A wire network of seven cells at flux 1/6 per square

· · · · 1 2 ·
· 3 4 4 4 4 ·
5 5 5 · · 4 6
· 7 7 · · · ·
· 7 · · · · ·

Equal digits mark the unit squares of one cell, and thin wires follow the cells' outlines. With f = 1/6 flux quanta per square, bound the lowest eigenvalue λ of (−i d/ds − a)², where a is the vector potential along a wire and junctions are Kirchhoff. In a superconductor, λ sets the Little–Parks shift of Tc.

Bounds are rounded outwards (lower ones down, upper ones up). Percentages come from the printed bounds.

From the picture's lower left corner, the junctions are at A(5, 5), B(2, 4), C(4, 4), D(5, 4), E(6, 4), F(1, 3), G(2, 3), H(3, 3), I(6, 3), J(1, 2), K(3, 2), L(6, 2). A ring of length P whose flux is δ from an integer costs at least (2πδ/P)². Share out each wire's kinetic energy among rings:

cells enclosed | wires | P | flux | level | share | share×level ≥
1 | AC AD CD | 4 | 1/6 | π²/144 | 1/3 | 0.0228
2 | AD AE DE | 4 | 1/6 | π²/144 | 1/3 | 0.0228
3 | BF BG FG | 4 | 1/6 | π²/144 | 1/3 | 0.0228
5 | FG FJ GH HK JK | 8 | 1/2 | π²/64 | 1/6 | 0.0257
6 | IL IL′ | 4 | 1/6 | π²/144 | 1/3 | 0.0228
7 | JK JK′ | 8 | 1/2 | π²/64 | 1/3 | 0.0514
1, 4, 5 | AC AD BC BG DE EI FG FJ HK HL IL JK | 20 | 3/2 | π²/400 | 1/6 | 0.0041
3, 4, 5 | BC BF CD DE EI FJ HK HL IL JK | 18 | 3/2 | π²/324 | 1/3 | 0.0101
1, 2, 4, 6 | AC AE BC BG EI GH HL IL′ | 16 | 4/3 | π²/576 | 1/6 | 0.0028
1, 2, 3, 4, 6 | AC AE BC BF EI FG GH HL IL′ | 18 | 3/2 | π²/324 | 1/3 | 0.0101

No wire's shares may exceed 1 in all, and each wire collects share×level from every ring through it. The phase θ is for later.

wire | cells beside it | ℓ | θ = 2πf∫x dy | share used | cost per probability
AC | 1 | 2 | −4π/3 | 1 | 0.0228 + 0.0041 + 0.0028 + 0.0101 = 0.0398
AD | 1, 2 | 1 | −5π/3 | 5/6 | 0.0228 + 0.0228 + 0.0041 = 0.0497
AE | 2 | 2 | −2π | 5/6 | 0.0228 + 0.0028 + 0.0101 = 0.0357
BC | 4 | 2 | 0 | 1 | 0.0041 + 0.0101 + 0.0028 + 0.0101 = 0.0271
BF | 3 | 2 | −π/3 | 1 | 0.0228 + 0.0101 + 0.0101 = 0.0430
BG | 3, 4 | 1 | −2π/3 | 2/3 | 0.0228 + 0.0041 + 0.0028 = 0.0297
CD | 1, 4 | 1 | 0 | 2/3 | 0.0228 + 0.0101 = 0.0329
DE | 2, 4 | 1 | 0 | 5/6 | 0.0228 + 0.0041 + 0.0101 = 0.0370
EI | 4 | 1 | −2π | 1 | 0.0041 + 0.0101 + 0.0028 + 0.0101 = 0.0271
FG | 3, 5 | 1 | 0 | 1 | 0.0228 + 0.0257 + 0.0041 + 0.0101 = 0.0627
FJ | 5 | 3 | 0 | 2/3 | 0.0257 + 0.0041 + 0.0101 = 0.0399
GH | 4, 5 | 1 | 0 | 2/3 | 0.0257 + 0.0028 + 0.0101 = 0.0386
HK | 5 | 1 | −π | 2/3 | 0.0257 + 0.0041 + 0.0101 = 0.0399
HL | 4 | 4 | −5π/3 | 1 | 0.0041 + 0.0101 + 0.0028 + 0.0101 = 0.0271
IL | 4, 6 | 1 | −2π | 5/6 | 0.0228 + 0.0041 + 0.0101 = 0.0370
IL′ | 6 | 3 | −7π/3 | 5/6 | 0.0228 + 0.0028 + 0.0101 = 0.0357
JK | 5, 7 | 2 | 0 | 1 | 0.0257 + 0.0514 + 0.0041 + 0.0101 = 0.0913
JK′ | 7 | 6 | π | 1/3 | 0.0514

The cheapest wire bounds the whole, so λ ≥ 0.0271, set by BC, EI and HL. From above, London's trial state has constant modulus. If its phase winds (0, 0, 0, 1, 1, 0, 0) times around the cells, its loop currents 2πj obey Kirchhoff's equations, with lengths as resistances and winding − flux as the source:

4j₁ − j₂ − j₄ = −1/6
−j₁ + 4j₂ − j₄ = −1/6
4j₃ − j₄ − j₅ = −1/6
−j₁ − j₂ − j₃ + 12j₄ − j₅ − j₆ = 1 − 5/6
−j₃ − j₄ + 8j₅ − 2j₇ = 1 − 1/2
−j₄ + 4j₆ = −1/6
−2j₅ + 8j₇ = −1/2

Thus j ≈ (−0.05462, −0.05462, −0.02935, 0.00280, 0.04646, −0.04097, −0.05089), and Σj×(right side) ≈ 0.07907. Times 4π², over the total length 35, this gives λ ≤ 0.08919. The windings (0, 0, 0, 1, 0, 0, 1) give the next-lowest value, 0.09987.

Solving on each wire gives an exact count. The levels below k² number Σ⌊kℓ/π⌋ plus the negative pivots of the Hermitian matrix with diagonal Σ cot kℓ and off-diagonals −Σexp(iθ)/sin kℓ.

Here every kℓ is below π, so only the pivots count.

k | pivots, A to L | count
0.2651 | 7.10, 7.10, 5.99, 5.70, 5.04, 5.72, 4.96, 4.99, 5.33, 1.91, 2.36, 0.00063 | 0
0.2652 | 7.09, 7.09, 5.99, 5.70, 5.04, 5.72, 4.96, 4.99, 5.32, 1.90, 2.36, −0.0030 | 1

The count gives 0.070278 ≤ λ ≤ 0.070332. The rings reach 39% of that upper bound, and London's exceeds it by 27%.

The three methods at this and other fields:

flux f | rings' bound, best shares | λ | London's bound | windings
1/20 | 0.0147 | 0.0248 to 0.0249 | 0.0252 | (0, 0, 0, 0, 0, 0, 0)
1/10 | 0.0246 | 0.0508 to 0.0509 | 0.0613 | (0, 0, 0, 1, 0, 0, 0)
1/6 | 0.0284 | 0.070278 to 0.070332 | 0.0892 | (0, 0, 0, 1, 1, 0, 0)
1/5 | 0.0275 | 0.0935 to 0.0936 | 0.110 | (0, 0, 0, 1, 1, 0, 1)
3/10 | 0.0108 | 0.0441 to 0.0442 | 0.123 | (0, 0, 0, 2, 1, 0, 1)
2/5 | 0.0268 | 0.0729 to 0.0730 | 0.240 | (0, 1, 0, 2, 1, 0, 1)
1/2 | 0.0559 | 0.148 to 0.149 | 0.308 | (0, 1, 0, 3, 2, 0, 1)